A two-dimensional exciton with Rashba coupling in both bands

In effective atomic units, H = ½p² + (σ_xp_y − σ_yp_x) + 0.2(τ_xp_y − τ_yp_x) − 1/r describes the relative motion at zero total momentum, with Pauli matrices σ and τ for the two carriers and no exchange. Enclose E, the lowest level with J_z = L_z + (σ_z + τ_z)/2 = 0 and even parity under x → −x combined with σ_xτ_x, in the 2D continuum.

Bounds are rounded outwards (lower ones down, upper ones up), and each ε up to which W ≥ 0 is proved is rounded down. Gaps and percentages come from the printed numbers.

The mirror parity makes the two helicities equal, so the couplings add. Without the attraction, H₀ has in this sector the lowest band ½p² − √((1.2p_y)² + (1.2p_x)²). Its minimum is at |p| = 1.2, where the energy is E₀ = −1.2²/2 = −0.72. Below, a label (m, spin) stands for its normalized projection on the mirror sector, so that m = 0 with ↑↓ has the spinor (|↑↓⟩ + |↓↑⟩)/√2.

Absorbing the coupling into a matrix gauge field costs at most (1.44 + 1.44)/2, so the diamagnetic inequality gives E ≥ −2 − 1.44 = −3.44. Giving 0.31p² to the attraction puts its lowest level in this sector, n = 1/2, at −2/0.62. Then the band of H₀ − 0.31p² starts at −1.2²/0.76 = −36/19. Together, E ≥ −5.121. From above, the trial function e^(−λr) with n, m, spin = 1/2, 0, ↑↓ has ⟨H⟩ = 0.5λ² − 2λ, and λ = 2 gives E ≤ −2.

To prove E ≥ ε, show that H − ε has no negative eigenvalue. For a share t of the kinetic energy, write H − ε = [t(p² + λ²)/2 − 1/r] + W. The bracket is diagonal in the Sturmians, which are Coulomb functions with the common exponent λ and ⟨1/r⟩ = 1. Its entries are tλn − 1, with n = radial nodes + |m| + ½, so only the first few are negative. If W ≥ 0, then W ≥ WP(PWP)⁻¹PW for any projector P (Aronszajn), and with P on a few Sturmians that leaves a finite matrix. For one function φ, with w = ⟨s, Wφ⟩ on each Sturmian s, the determinant changes sign, so that one negative eigenvalue is lifted, if ⟨φ, Wφ⟩ + Σw²/(tλn − 1) < 0. Sturmians left out of a table have w = 0.

Take t = 0.57, λ = 2.5 and ε = −3.46. Then the band of H₀ − 0.285p² starts at −1.2²/0.86 = −72/43. That is at least ε + tλ²/2 = −1.67875, so W ≥ 0. For the single Sturmian φ with n, m, spin = 1/2, 0, ↑↓,
  Wφ = [0.5375/r + 0.335 + (σ_xp_y − σ_yp_x) + 0.2(τ_xp_y − τ_yp_x)]φ.
The table has each operator's element between s and φ at λ = 1. By scaling, w is their sum with the weights 0.335/2.5 = 0.134, 1 and 0.2, plus 0.5375 for s = φ.
s (n, m, spin) | overlap | σ_xp_y − σ_yp_x | τ_xp_y − τ_yp_x | w | tλn − 1 | w²/(tλn − 1)
1/2, 0, ↑↓ | 1/2 | 0 | 0 | 0.6045 | −0.2875 | −1.271
3/2, 0, ↑↓ | −1/2 | 0 | 0 | −0.06700 | 1.1375 | 0.0039
3/2, 1, ↓↓ | 0 | √2/2 | √2/2 | 0.8485 | 1.1375 | 0.6329
The last column and ⟨φ, Wφ⟩ = 0.6045 add up to −0.030 < 0. That lifts the bracket's only negative entry, so E ≥ −3.46.

A mixture φ = Σ c·s does better, at t = 0.53, λ = 2.5 and ε = −3.24. Then the band of H₀ − 0.265p² starts at −1.2²/0.94 = −72/47. That covers ε + tλ²/2 = −1.58375. With ⟨X⟩ for ⟨s, Xφ⟩ at λ = 2.5,
  w = ⟨s, Wφ⟩ = 1.175·n·c + 0.115⟨1⟩ + ⟨σ_xp_y − σ_yp_x⟩ + 0.2⟨τ_xp_y − τ_yp_x⟩.
s (n, m, spin) | c | ⟨1⟩ | ⟨σ_xp_y − σ_yp_x⟩ | ⟨τ_xp_y − τ_yp_x⟩ | w | tλn − 1 | w²/(tλn − 1)
1/2, 0, ↑↓ | 20 | 4.0000 | −4.2426 | −4.2426 | 7.1189 | −0.3375 | −150.16
3/2, 0, ↑↓ | 0 | −3.6000 | 0 | 0 | −0.41400 | 0.9875 | 0.174
3/2, 1, ↓↓ | −6 | −3.60000 | 14.8492 | 14.8492 | 6.8300 | 0.9875 | 47.239
5/2, 0, ↑↓ | −1 | −1.0000 | 4.2426 | 4.2426 | 2.0386 | 2.3125 | 1.7971
5/2, 1, ↓↓ | 0 | 2.0785 | 0 | 0 | 0.23903 | 2.3125 | 0.0247
7/2, 0, ↑↓ | 0 | 0.60000 | 0 | 0 | 0.069000 | 3.6375 | 0.00131
7/2, 1, ↓↓ | 0 | 0 | −1.7321 | −1.7321 | −2.0785 | 3.6375 | 1.1877
Here Σ cw = 99.36 and the last column sums to −99.74. Their total is negative, so E ≥ −3.24.

Now P takes all Sturmians with n ≤ N. The upper bound is Rayleigh–Ritz's in the same shells, with its own λ, and both are checked in interval arithmetic.
N | functions | λ | t | lower | upper | gap/binding | seconds, given λ
1/2 | 1 | 2.6 | 0.545 | −3.44 | −2.0 | 0.57 | 0.008
3/2 | 3 | 2.5 | 0.539 | −3.250 | −3.171 | 0.031 | 0.009
5/2 | 5 | 2.5 | 0.536 | −3.2305 | −3.2223 | 0.0033 | 0.009
9/2 | 9 | 2.5 | 0.536 | −3.2287872 | −3.228740 | 1.9e-5 | 0.009
13/2 | 13 | 2.5 | 0.53 | −3.22877770 | −3.22877744 | 1.0e-7 | 0.007
The binding energy obeys 2.50877744 ≤ E₀ − E ≤ 2.50877770, and relative gaps use its lower end. The earlier lower bounds fall short of the best upper one by 8.4% (diamagnetic inequality), 75% (shared kinetic energy), 9.2% (one-function projection) and 0.45% (mixture).

Perturbation theory from −2 adds −1.44 (|m| = 1) at second order. Its total, −3.440, is below the best lower bound by 8.4% of the binding energy.

At N = 9/2 and λ = 2.5, a small t leaves more Sturmians with tλn < 1, and a large t makes W ≥ 0 fail sooner:
t | 1/(tλ) | W ≥ 0 is proved up to ε = | lower
0.05 | 8.00 | −0.915 | none found
0.1 | 4.00 | −1.113 | −3.2298
0.3 | 1.33 | −1.967 | −3.228858
0.536 | 0.746 | −3.227 | −3.2287872
0.76 | 0.526 | −5.375 | −5.38

The best Ritz function's moments (uncertified), with the first trial's in brackets, are ⟨1/r⟩ ≈ 4.25 (4.00), ⟨r⟩ ≈ 0.458 (0.500), ⟨σ_xp_y − σ_yp_x⟩ ≈ −1.84 (0), ⟨τ_xp_y − τ_yp_x⟩ ≈ −1.84 (0) and ⟨σ·τ⟩ ≈ 1.00 (1.00). The weights of abs(m) = 0 and 1 are 0.7681 and 0.2319.

Other levels, bounded the same way:
sector | level | lower | upper | level − E ≥ | ≤
J_z = 0, odd mirror parity | 1 | −2.5850 | −2.5849 | 0.6437 | 0.6439
J_z = 1 | 1 | −2.9544 | −2.9543 | 0.2743 | 0.2745
J_z = 2 | 1 | −1.2703 | −1.2702 | 1.9584 | 1.9586

The sector's lowest level of H + g(σ_xp_y − σ_yp_x) is concave in g, and its slope is the mean ⟨σ_xp_y − σ_yp_x⟩. So the chords between lower bounds at ±g and E ≤ −3.22877744 enclose that mean.
g | lower at g | lower at −g | mean ≥ | ≤
0.3 | −3.83050400 | −2.72763330 | −2.01 | −1.67
0.03 | −3.28457834 | −3.17397802 | −1.861 | −1.826
0.003 | −3.23431287 | −3.22325253 | −1.8452 | −1.8416